Adsorbed layer on the checkerboard lattice, with a hard core, V₄ and V₅

The infinite checkerboard lattice consists of the integer points (x, y) with x + y odd, with metric R² = x² + y². Only symmetries that also keep the grid of points with x and y both even count. Each site has an occupation n = 0 or 1, and H = Σ V nᵢnⱼ, counting each pair once, with couplings labelled by symmetry class. No two particles may form a pair of class 1, 2, 2′ or 3. The particles model adatoms on the bridge sites of an fcc(100) face, ignoring any lower symmetry of the substrate.

class | R² | example | pairs per site
1 | 2 | (1,0) to (0,1) | 2
2 | 4 | (−1,0) to (1,0) | 1
2′ | 4 | (0,1) to (2,1) | 1
3 | 8 | (−1,0) to (1,2) | 2
4 | 10 | (3,0) to (0,1) | 4
5 | 16 | (−3,0) to (1,0) | 1

Bound the least energy per site E₀ at each coverage θ from 0 to close packing, for (V₄, V₅) = (20, 9) and (12, −13).

With spatial averages θ = ⟨n⟩ and P = ⟨nᵢnⱼ⟩, the energy per site is E = 4V₄P₄ + V₅P₅. An inequality that holds in every state of a small cluster can be averaged over all the cluster's symmetry images. That makes it a linear constraint on these moments in any configuration, periodic or not. Below, a, b, c, … are the values on a cluster's sites, in order, and brackets give the classes of their pairs. Coexisting domains of two structures attain the chord between their points (θ, E). Kanamori's method proves a chord to be E₀ by writing E minus the chord as a sum of nonnegative terms.

For (20, 9), E = 80P₄ + 9P₅. A search of periodic cells suggests these structures, with moments (θ, P₄, P₅):
I: the empty lattice; (0, 0, 0); E = 0
II: particles only where 2x + y ≡ 1 mod 8 (8-site cell); (1/8, 0, 0); E = 0
III: particles only where 3x + y ≡ 1 mod 12 (12-site cell); (1/6, 1/24, 1/12); E = 49/12
IV: particles only where 2x − y ≡ 0 mod 5 (10-site √5×√5 cell); (1/5, 1/10, 0); E = 8

Chord I–II is exact, as E = 80P₄ + 9P₅ ≥ 0.
On the 8-site cluster a (0,−1), b (2,−1), c (−1,0), d (1,0), e (3,0), f (0,1), g (2,1), k (1,2) [ab, ac, ad, af, ag, bd, be, bf, bg, cd, cf, ck, de, df, dg, dk, eg, ek, fg, fk, gk excluded; ae, ak, bc, bk, cg, ef in class 4; ce in 5], the integer N = a+b+c+d+e+f+g+k has ⟨N⟩ = 8θ and ⟨N²⟩ = 8θ + 12P₄ + 2P₅, so (N−1)(N−2) ≥ 0 gives L₁ = 1 − 8θ + 6P₄ + P₅ ≥ 0.
On the 10-site cluster a (0,−1), b (2,−1), c (−1,0), d (1,0), e (3,0), f (0,1), g (2,1), k (−1,2), l (1,2), m (0,3), add these lines, whose means follow the arrows:
  −(a + b + c + d + f + g + k + l) → −8θ
  ae + ak + al + bc + bl + cg + cm + gk → 8P₄
  bk − em → 0, in a further class 6, with R² = 18
Over 31 allowed states the least sum is −1, so L₂ = 1 − 8θ + 8P₄ ≥ 0.
Chord II–III is exact, as E − (98θ − 49/4) = 9L₁ + (13/4)L₂ ≥ 0.
On a (0,−1), b (−3,0), c (1,0), d (0,1) [ac, ad, cd excluded; ab, bd in 4; bc in 5], N = a−b+c+d has ⟨N⟩ = 2θ and ⟨N²⟩ = 4θ − 4P₄ − 2P₅, so N(N−1) ≥ 0 gives L₃ = θ − 2P₄ − P₅ ≥ 0.
Chord III–IV is exact, as E − ((235/2)θ − 31/2) = (31/2)L₁ + (13/2)L₃ ≥ 0.
Also 1/5 − θ = (1/5)L₁ + (3/5)L₃ + (2/5)P₅, so IV is close-packed.

So at chemical potential μ the ground state has θ = 1/8 for 0 < μ < 98 and θ = 1/6 for 98 < μ < 235/2. A linear program at fixed θ also bounds E₀, starting from the range that the one-site moment leaves each term alone (Fréchet's inequalities). The table gives its bound at the θ of II, III and IV as larger clusters are admitted, and the worst gap there, relative to |E| = 8 of IV.

θ | 1/8 | 1/6 | 1/5 | gap
each term alone (Fréchet) | 0 | 0 | 0 | 100%
plus L on ≤ 4 sites | 0 | 0 | 0 | 100%
plus L on ≤ 8 sites | 0 | 49/12 | 8 | 0
plus L on ≤ 10 sites | 0 | 49/12 | 8 | 0

For (12, −13), E = 48P₄ − 13P₅. The candidates are:
I: θ = 0, E = 0
V: particles only at (1,0), with periods (4,0), (0,4) (8-site 2×2 cell); (1/8, 0, 1/8); E = −13/8
III: θ = 1/6, E = 11/12
IV: θ = 1/5, E = 24/5

Chord I–V is exact, as E + 13θ = 13L₃ + 74P₄ ≥ 0.
Chord V–III is exact, as E − (61θ − 37/4) = (37/4)L₂ + 13L₃ ≥ 0.
Chord III–IV is exact, as E − ((233/2)θ − 37/2) = (37/2)L₁ + (63/2)L₃ ≥ 0.
So θ = 1/8 for −13 < μ < 61 and θ = 1/6 for 61 < μ < 233/2. At θ = 1/5 the linear program's bound, with Fréchet's inequalities always kept, drops from 24/5 to 59/20 without L₁ and 1 without L₃. No other single L matters there.

The searches whose results were kept took 0.07 s, with candidate clusters and inequalities already listed.